Ground-state bootstrap of a circuit of four Josephson junctions on three islands

Superconducting islands 1, 2 and 3 and the ground, 0, are joined by the junctions 1–0 (area 0.5), 2–0 (area 0.75, two pairs at a time), 2–3 (flux phase π) and 3–0. A junction of the default area, 1, has capacitance C and Josephson energy 0.5, in units of e²/2C. A further capacitance 2C joins 1–3. H = 4nᵀc⁻¹n + V, where c is the capacitance matrix in units of C, nⱼ = −i ∂/∂φⱼ counts Cooper pairs, with no cut-off, and
  V = −0.25 cos φ₁ − 0.5 cos φ₃ − 0.375 cos 2φ₂ + 0.5 cos(φ₂ − φ₃).
Bound the ground energy E₀ on both sides.

Bounds, including derived ones, are rounded outwards (lower ones down, upper ones up). Gaps and growth factors come from the printed numbers.

Here c = [2.5, 0, −2; 0, 1.75, −1; −2, −1, 4], so the charging energy is 3n₁² + 2n₁n₂ + 3.5n₁n₃ + 3n₂² + 2.5n₂n₃ + 2.1875n₃². The ground state is invariant under (φ₁, φ₂, φ₃) → (−φ₁, −φ₂, −φ₃). For an angle θ, write i[H, θ] = 2κm with [θ, m] = i, and V′ = i[m, V]. The stationarity of m sin tθ is the recursion 2κt⟨m cos tθ m⟩ = ⟨V′ sin tθ⟩ − ½κt³⟨cos tθ⟩. For instance, at t = 1:
  θ = φ₁: κ = 3, m = (12n₁ + 4n₂ + 7n₃)/12, V′ = (6 sin φ₁ + 7 sin φ₃ + 6 sin 2φ₂ + 3 sin(φ₂ − φ₃))/24
    ⟨m cos θ m⟩ = (6 − 72⟨cos φ₁⟩ − 6⟨cos 2φ₁⟩ − 7⟨cos(φ₁ + φ₃)⟩ + 7⟨cos(φ₁ − φ₃)⟩ − 6⟨cos(φ₁ + 2φ₂)⟩ − 3⟨cos(φ₁ + φ₂ − φ₃)⟩ + 3⟨cos(φ₁ − φ₂ + φ₃)⟩ + 6⟨cos(φ₁ − 2φ₂)⟩)/288
  θ = 2φ₂: κ = 12, m = (4n₁ + 12n₂ + 5n₃)/24, V′ = (2 sin φ₁ + 5 sin φ₃ + 18 sin 2φ₂ − 7 sin(φ₂ − φ₃))/48
    ⟨m cos θ m⟩ = (18 − 576⟨cos 2φ₂⟩ − 7⟨cos(φ₂ + φ₃)⟩ − 2⟨cos(φ₁ + 2φ₂)⟩ + 2⟨cos(φ₁ − 2φ₂)⟩ − 5⟨cos(2φ₂ + φ₃)⟩ + 5⟨cos(2φ₂ − φ₃)⟩ − 18⟨cos 4φ₂⟩ + 7⟨cos(3φ₂ − φ₃)⟩)/2304

For a real periodic F, H is the local energy ε = (H exp F)/exp F plus a positive form in the operators ∂ⱼ − ∂ⱼF. Take
  F = 0.07 cos φ₁ + 0.19 cos φ₃ + 0.03 cos 2φ₂ − 0.16 cos(φ₂ − φ₃)
  ∂₁F = −0.07 sin φ₁
  ∂₂F = −0.06 sin 2φ₂ + 0.16 sin(φ₂ − φ₃)
  ∂₃F = −0.19 sin φ₃ − 0.16 sin(φ₂ − φ₃)
  ε = (−27723 − 12800 cos φ₁ + 9120 cos φ₂ − 27000 cos φ₃ + 2352 cos 2φ₁ + 7448 cos(φ₁ + φ₃) − 7448 cos(φ₁ − φ₃) − 4800 cos 2φ₂ + 5376 cos(φ₂ + φ₃) + 22400 cos(φ₂ − φ₃) + 12635 cos 2φ₃ + 1344 cos(φ₁ + 2φ₂) + 2688 cos(φ₁ + φ₂ − φ₃) − 2688 cos(φ₁ − φ₂ + φ₃) − 1344 cos(φ₁ − 2φ₂) + 4560 cos(2φ₂ + φ₃) − 4560 cos(2φ₂ − φ₃) − 9120 cos(φ₂ − 2φ₃) + 1728 cos 4φ₂ − 5376 cos(3φ₂ − φ₃) + 11008 cos(2φ₂ − 2φ₃))/320000
A sum of squares proves ε ≥ −0.34, so E₀ ≥ −0.34.

At level L, an operator O combines products of up to L of V's exponentials, and of up to L − 1 with one nⱼ. Every state has ⟨O†O⟩ ≥ 0, and the ground state is stationary and has ⟨O†[H, O]⟩ ≥ 0 too. The least and greatest ⟨H⟩ that they allow bound E₀, by exactly checked semidefinite duals. The gap is from the lower bound to the best trial energy, relative to the energy gained from V, −E₀ ≈ 0.119.

L | operators | lower, from ⟨O†O⟩ alone | lower | upper | gap | seconds
1 | 12 | −0.2768 | −0.1504 | none | 0.26 | 0.1
2 | 68 | −0.11991 | −0.119033 | 3.3509 | 5.9×10⁻⁴ | 9

Trial states give E₀ ≤ −0.0744 (a product state) and E₀ ≤ −0.118963 (all |nⱼ| ≤ 9). The bootstrap's upper bound can't pass about 0.77, the ground energy with n shifted by (0.5, 0.5, 0.5), whose commutators are the same. With constraints left out at level 2:

restriction | lower | distance from the best trial energy grows by
no exponential multiplies an nⱼ | −0.1208 | ×26
⟨O†[H, O]⟩ ≥ 0 only at level 1, stationarity kept | −0.11972 | ×11
no new operator uses φ₃ | −0.1230 | ×58

The constraints bound other means too. The last two columns are uncertified.

mean of | certified at level 2, with ⟨H⟩ ≤ the trial energy | an optimum of ⟨O†O⟩ ≥ 0 at level 1 | product state
cos φ₁ | [0.0850, 0.0872] | 0.22 | 0.083
cos 2φ₂ | [0.03184, 0.03252] | 0.17 | 0.032
cos(φ₂ − φ₃) | [−0.1847, −0.1816] | −0.36 | −0.0094
cos φ₃ | [0.2209, 0.2250] | 0.40 | 0.23

O = 0.1 sin φ₁ − sin φ₃ + 0.1 sin(φ₂ − φ₃) has zero mean, ⟨O[H, O]⟩ ≤ 1.129 and ⟨O²⟩ ≥ 0.494, so E₁ − E₀ ≤ 2.286 (diagonalization gives 1.658). Second-order perturbation theory gives −0.119931, which is provably too low.